¹¹B in the p3/2–p1/2 shell model with a contact force, spin 5/2

¹¹B is modelled as three protons and four neutrons outside an inert ⁴He core, in the finite basis of the orbits 0p3/2 and 0p1/2 at ε = 0 and 3 MeV. They interact only through the contact force −C b³ δ(r₁ − r₂), for oscillator orbitals of length b, with C = 50 MeV. Bound E, the lowest of the 16 levels with spin I = 5/2.

Bounds are rounded outwards (lower ones down, upper ones up). Gaps come from the printed numbers, and each set of other percentages is rounded to sum to 100%, counting any unlisted rest.

Diagonal elements of the interaction V, in MeV:
p3/2–p3/2, J = 0…3: −2.65, −1.59, −0.53, −1.59
p3/2–p1/2, J = 1, 2: −2.65, −1.59 (T = 0) and 0, −1.06 (T = 1)
p1/2–p1/2, J = 0, 1: −1.32, −1.32
Between J = 0 pairs in p3/2, p1/2, V ≈ [−2.65, −1.87; −1.87, −1.32].

Average over all determinants of protons (p3/2)³, neutrons (p3/2)⁴. Pair counts times means of the unrounded V, isospin 0 then 1, are 7.5·(−1.587) + 13.5·(−0.882) for p3/2–p3/2. With Σε = 0, this centroid, taken without regard to spin, is −23.81.

H is the sum over 21 pairs of V + (ε₁ + ε₂)/6, whose lowest eigenvalues, with their (J, T), are at least −3.687 (0, 1), −3.654 (1, 0), −1.588 (3, 0) and −1.293 (2, 1). So E ≥ 21·(−3.687) ≥ −77.43. By Sasaki's bound one pair state holds at most (7 − 1)/2 = 3 pairs, so filling the multiplets gives E ≥ 9·(−3.687) + 9·(−3.654) + 3·(−1.588) ≥ −70.84.

Minimizing ⟨H⟩ over two-body density matrices that obey necessary conditions gives a lower bound. Coupled to good angular momentum, the matrix has 15 entries, with ⟨I²⟩ = 35/4 (which fixes the spin only on average) and ⟨T²⟩ ≥ 3/4. D, Q and G require ⟨O†O⟩ ≥ 0 for O = aa, a†a† and a†a, and T1 and T2 require ⟨O†O + OO†⟩ ≥ 0 for a†a†a† and a†a†a, in blocks labelled by the rank and isospin of O. Where a row's optimum clearly violates a block not yet imposed, one is named.
conditions | blocks, largest size | E ≥ | gap | violated eigenvalue | time
D | 6, 3 | −50.76 | 685% | G(1, 0): −1.8 | 20 ms
DQ | 12, 3 | −33.78 | 257% | G(1, 0): −1.5 | 20 ms
DG | 14, 4 | −26.86 | 83% | Q(1, 0): −0.12 | 30 ms
DQG | 20, 4 | −26.46 | 73% | T2(1/2, 1/2): −0.14 | 30 ms
+T1 | 27, 5 | −25.66 | 53% | T2(1/2, 1/2): −0.062 | 40 ms
+T2 | 36, 17 | −25.48 | 48% | – | 80 ms
From above, diagonalization (27 states, 30 ms) gives −23.57. So −25.48 ≤ E ≤ −23.57 MeV, with the lower bound from the +T2 row, whose own certificate isn't printed. Gaps to that upper bound are shares of 3.97 MeV, the depth of V's lowest eigenvalue.

In the trial state, the DQG certificate's squares make up its gap of 2.89 MeV (G 86%, Q 13%, D 1%). Of its 8 G blocks, these matter most. Listed, from unrounded values, are the lowest eigenvalue at the DQ optimum, the MeV lost if the block is dropped, its squares' value in the trial state, and the main transitions in its leading square.
block | eigenvalue | loss | value | transitions
(1, 0) | −1.48 | 3.2 | 0.90 | 74% p1/2→p3/2, 13% p1/2→p1/2, 11% p3/2→p1/2
(1, 1) | −0.37 | 0.27 | 1.18 | 54% p1/2→p3/2, 31% p3/2→p3/2, 11% p3/2→p1/2
(2, 0) | −0.56 | 0.13 | 0.40 | 76% p1/2→p3/2, 23% p3/2→p1/2

The orbits' occupations (uncertified), and the number of pairs in the fullest J = 0 isotriplet:
optimum | p3/2 | p1/2 | pairs
DQ | 5.03 | 1.97 | 6.26
DQG | 5.74 | 1.26 | 2.11
+T1 | 5.98 | 1.02 | 2.19
+T2 | 5.96 | 1.04 | 1.89
diagonalization | 5.50 | 1.50 | 1.63

The lowest level of each of these spins, with the same H, has these two lower bounds and upper bound:
I | DQG | +T2 | E ≤
1/2 | −28.91 | −28.06 | −25.65
3/2 | −28.02 | −27.31 | −26.38
5/2 | −26.46 | −25.48 | −23.57
7/2 | −23.88 | −22.58 | −22.07
9/2 | −20.26 | −17.66 | −17.43
These figures can't order I = 1/2 against I = 3/2. Above the I = 3/2 level, I = 5/2 lies at 0.90 to 3.74, I = 7/2 lies at 3.80 to 5.24 and I = 9/2 lies at 8.72 to 9.88 MeV. A mixture of the I = 3/2 and 7/2 trial states has the same ⟨I²⟩ as I = 5/2 and an energy of at most −24.58, so no further positivity condition could lift that spin's bound above that energy.